Slowest relaxation of a stirred mixture of 4 species

N particles react by
2A ⇌ A + B, k = 1 forward, 1 back
2A ⇌ A + C, k = 2 forward, 3 back
2B ⇌ B + C, k = 4 forward, 6 back
2B ⇌ 2D, k = 8 forward, 18 back
B + C ⇌ 2C, k = 2 forward, 3 back
B + D ⇌ C + D, k = 6 forward, 9 back
B + D ⇌ 2D, k = 4 forward, 6 back
at rates k·nn′/N, or k·n(n − 1)/N for like reactants. Bound the master equation's least nonzero decay rate Δ, over all compositions, as N → ∞.

All bounds are rounded outwards (lower ones down, upper ones up). The percentage width comes from the printed bounds.

Write dp/dt = −Hp/N. Detailed balance holds at A:B:C:D = 3:3:2:2, so H is similar to a sum of positive terms hᵢⱼ, one for each pair of particles. Two particles: H = [[6,−1,−3], [−2,1,0], [−4,0,3]] on AA,AB,AC; H = [[24,−6,0,0,0,−36], [−8,8,0,−6,0,0], [0,0,10,0,−9,−12], [0,−2,0,6,0,0], [0,0,−6,0,9,0], [−16,0,−4,0,0,48]] on BB,BC,BD,CC,CD,DD; and H = 0 on any other pair. So a pair term has norm at most 63.731.

Upper bounds. The fractions obey a′ = −3a² + ab + 3ac, b′ = a² − ab − 20b² + 4bc − 10bd + 3c² + 9cd + 42d², c′ = 2a² − 3ac + 4b² − 4bc + 6bd − 3c² − 9cd, d′ = 16b² + 4bd − 42d². Near an equilibrium, linear observables are eigenfunctions up to an error of order 1/√N, so each nonzero eigenvalue x of the linearized dynamics is at least Δ. Among the species present, its matrix is minus the Jacobian. For absent species it is instead minus the rate matrix of one such particle in that background, which counts as lost when a reaction leaves two of them. For example, by composition A:B:C:D,
0:3:2:2 has [[9,0,0,0], [0,132,−42,−156], [0,−28,42,0], [0,−104,0,156]]/7, x(7x − 9)(7x² − 330x + 2184) = 0, so Δ ≤ 9/7.
3:3:2:2 has [[9,−3,−9,0], [−3,135,−42,−156], [−6,−28,51,0], [0,−104,0,156]]/10, x(50x³ − 1755x² + 10758x − 10530) = 0, so Δ ≤ 1.210.

Lower bounds. H² sums products of pair terms that coincide (≥ 0), share one particle (T) or are disjoint (R ≥ 0). If T + tR ≥ κH for n particles and some fixed t, averaging over the n-subsets of N particles gives T + tR(n − 3)/(N − 3) ≥ κH(N − 2)/(n − 2). For large N the left side is at most H², so Δ ≥ κ/(n − 2). For n = 3, κ is the least generalized eigenvalue away from the zero mode. On the classes of connected states on which H acts:
AAA,AAB,AAC,AAD,ABB,ABC,ABD,ACC,ACD,ADD: H = [[18,−2,−6,0,0,0,0,0,0,0], [−6,8,0,0,−2,−3,0,0,0,0], [−12,0,12,0,0,−1,0,−6,0,0], [0,0,0,6,0,0,−1,0,−3,0], [0,−2,0,0,26,−6,0,0,0,−36], [0,−4,−2,0,−8,12,0,−6,0,0], [0,0,0,−2,0,0,11,0,−9,−12], [0,0,−4,0,0,−2,0,12,0,0], [0,0,0,−4,0,0,−6,0,12,0], [0,0,0,0,−16,0,−4,0,0,48]], T = [[258,−38,−126,0,4,12,0,36,0,0], [−114,36,30,0,−30,−21,0,18,0,72], [−252,20,150,0,8,−5,0,−84,0,0], [0,0,0,0,0,0,8,0,−18,12], [12,−30,12,0,98,−36,0,0,0,−72], [48,−28,−10,0,−48,70,0,−60,0,0], [0,0,0,16,0,0,20,0,−36,−12], [48,8,−56,0,0,−20,0,90,0,0], [0,0,0,−24,0,0,−24,0,54,0], [0,32,0,8,−32,0,−4,0,0,0]], (5κ³ − 15κ² − 44κ + 36)(146κ⁶ − 4491κ⁵ + 40300κ⁴ − 81894κ³ − 393790κ² + 1504289κ − 993888) = 0, κ = −3.375
BBB,BBC,BBD,BCC,BCD,BDD,CCC,CCD,CDD,DDD: H = [[72,−12,0,0,0,−36,0,0,0,0], [−24,40,0,−18,0,0,0,0,−36,0], [0,0,44,0,−15,−12,0,0,0,−108], [0,−12,0,22,0,0,−18,0,0,0], [0,0,−20,0,27,0,0,−24,−12,0], [−48,0,−8,0,0,68,0,0,−18,−36], [0,0,0,−4,0,0,18,0,0,0], [0,0,0,0,−8,0,0,24,0,0], [0,−16,0,0,−4,−12,0,0,66,0], [0,0,−16,0,0,−8,0,0,0,144]], T = [[3600,−960,0,180,0,−2448,0,0,1080,1296], [−1920,1232,0,−648,0,1008,216,0,−1224,0], [0,0,2456,0,−702,−72,0,324,396,−12096], [240,−432,0,476,0,0,−468,0,144,0], [0,0,−936,0,808,312,0,−798,−420,1296], [−3264,672,−48,0,156,3620,0,0,−2070,−4680], [0,32,0,−104,0,0,252,0,0,0], [0,0,144,0,−266,0,0,450,24,0], [960,−544,176,96,−140,−1380,0,24,1998,216], [384,0,−1792,0,144,−1040,0,0,72,13968]], κ = 2.553
That proves nothing.

Lower bounds on Δ as n grows. Knabe's version uses only the n-particle gap ε and the pair term's norm, and the other columns are κ/(n − 2):
n | largest matrix | gap ε of H ≥ | Knabe (ε − 63.731)/(n − 2) | t = 0 | t = 1 | t = 100 | seconds
3 | 10 | 1.399 | none | fails (≈ −3.4) | fails (≈ −3.4) | fails (≈ −3.4) | 0.03
4 | 20 | 3.176 | none | fails (≈ −1.8) | fails (≈ −1.4) | fails (≈ −0.82) | 0.03
5 | 35 | 5.244 | none | fails (≈ −1.1) | fails (≈ −0.69) | fails (≈ −0.16) | 0.03
7 | 84 | 7.775 | none | fails (≈ −0.45) | fails (≈ −0.17) | 0.265 | 0.06
10 | 220 | 9.124 | none | fails (≈ −0.097) | 0.0779 | 0.622 | 0.3

So 0.622 ≤ Δ ≤ 1.210, a width of 49% of the upper bound. A worst state (uncertified) at n = 10, t = 100 has mean composition 24:33:21:22%, against 30:30:20:20% for the best equilibrium above.